Energy bounds for the spin-½ Heisenberg–Ising chain with bonds from the substitution A → AB, B → AAAB

An infinite chain has spins Sₙ of length ½ (ħ = 1). A bond of type A adds 0.5 Sₙ·Sₙ₊₁ to H, and one of type B adds SᶻₙSᶻₙ₊₁. The letters are those of the infinite word that A → AB, B → AAAB generates. Bound the ground-state energy per site, e.

Bounds are rounded outwards (lower ones down, upper ones up). Gaps come from the printed bounds.

The word begins ABAAABABABABAAABABAAABAB. The letter counts transform by [[1, 3], [1, 1]], with leading eigenvalue 1 + √3, so A and B have frequencies (3 − √3)/2 and (−1 + √3)/2. Counting longer words in the substituted ones gives theirs likewise. Share each term equally among the windows of three spins that hold it. H is the sum of the windows' operators, so e is at least the mean of their lowest levels.

bonds | frequency | operator | lowest level
AA | 2 − √3 | 0.25 S₁·S₂ + 0.25 S₂·S₃ | −0.25
AB | (−1 + √3)/2 | 0.25 S₁·S₂ + 0.5 Sᶻ₂Sᶻ₃ | −(1 + 2√2)/16 ≈ −0.2393
BA | (−1 + √3)/2 | 0.5 Sᶻ₁Sᶻ₂ + 0.25 S₂·S₃ | −(1 + 2√2)/16 ≈ −0.2393

So e ≥ −0.2422.

On four spins equal shares give −0.2506. Shares may depend on the word, if they still add up along the chain. These optimized and rounded ones do better:

bonds | frequency | operator | lowest level
AAA | (2 − √3)/2 | 0.15 S₁·S₂ + 0.2 S₂·S₃ + 0.15 S₃·S₄ | −(5 + 2√7)/40 ≈ −0.25729
AAB | (2 − √3)/2 | 0.15 S₁·S₂ + 0.35 S₂·S₃ + 0.5 Sᶻ₃Sᶻ₄ | −0.34400
ABA | (−1 + √3)/2 | 0 | 0
BAA | (2 − √3)/2 | 0.5 Sᶻ₁Sᶻ₂ + 0.35 S₂·S₃ + 0.15 S₃·S₄ | −0.34400
BAB | (−3 + 2√3)/2 | 0.5 Sᶻ₁Sᶻ₂ + 0.5 S₂·S₃ + 0.5 Sᶻ₃Sᶻ₄ | −(1 + 2√2)/8 ≈ −0.47855

So e ≥ −0.2377.

On five spins equal shares give −0.2343. These optimized and rounded ones do better:

bonds | frequency | operator | lowest level
AAAB | (2 − √3)/2 | 0.05 S₁·S₂ + 0.15 S₂·S₃ + 0.2 S₃·S₄ + 0.2 Sᶻ₄Sᶻ₅ | −0.22854
AABA | (2 − √3)/2 | 0.1 S₁·S₂ + 0.2 S₂·S₃ + 0.3 Sᶻ₃Sᶻ₄ + 0.05 S₄·S₅ | −0.22682
ABAA | (2 − √3)/2 | 0.05 S₁·S₂ + 0.3 Sᶻ₂Sᶻ₃ + 0.2 S₃·S₄ + 0.1 S₄·S₅ | −0.22682
ABAB | (−3 + 2√3)/2 | 0.05 S₁·S₂ + 0.3 Sᶻ₂Sᶻ₃ + 0.2 S₃·S₄ + 0.2 Sᶻ₄Sᶻ₅ | −0.23014
BAAA | (2 − √3)/2 | 0.2 Sᶻ₁Sᶻ₂ + 0.2 S₂·S₃ + 0.15 S₃·S₄ + 0.05 S₄·S₅ | −0.22854
BABA | (−3 + 2√3)/2 | 0.2 Sᶻ₁Sᶻ₂ + 0.2 S₂·S₃ + 0.3 Sᶻ₃Sᶻ₄ + 0.05 S₄·S₅ | −0.23014

So e ≥ −0.2289.

From above, cut the chain into blocks in symmetrized ground states, so that cut bonds average to zero. For example, open blocks have ground energies −0.375 for A, −0.250 for B, −0.808 for AAA, −0.703 for AAB, −0.809 for ABA and −0.684 for BAB. Optimized cuts give e ≤ −0.187 for blocks of up to 2 spins, −0.202 for 4, −0.207 for 6, −0.210 for 8, −0.212 for 10, −0.21399 for 12 and −0.2149 for 14. With up to six, the main blocks are ABABA (47% of the spins), ABAAA (27%) and AAABA (26%). After 7 substitutions A and B become blocks of 896 and 1552 spins that tile the chain with the frequencies of A and B. On them, matrix-product states of bond dimension 16 have energies of at most −197.47 and −342.11, so the mean energy over the mean length gives e ≤ −0.2204.

In the optimized lower bounds below, each window may pass to the next any operator on their common spins, which can beat the shares printed above. A gap is the distance to −0.2204, as a fraction of |e| ≈ 0.2204.

spins | words | equal shares | gap | optimized | gap | time
3 | 3 | −0.2422 | 9.9% | −0.2422 | 9.9% | 0.07 s
4 | 5 | −0.2506 | 14% | −0.237 | 7.5% | 0.2 s
5 | 6 | −0.2343 | 6.3% | −0.2273 | 3.1% | 0.3 s
6 | 7 | −0.2376 | 7.8% | −0.2272 | 3.1% | 0.7 s
7 | 8 | −0.231 | 4.8% | −0.2242 | 1.7% | 6 s

Hence −0.2242 ≤ e ≤ −0.2204. The lower bound comes from the optimized windows of seven spins in this table, by a separate certificate that is not printed.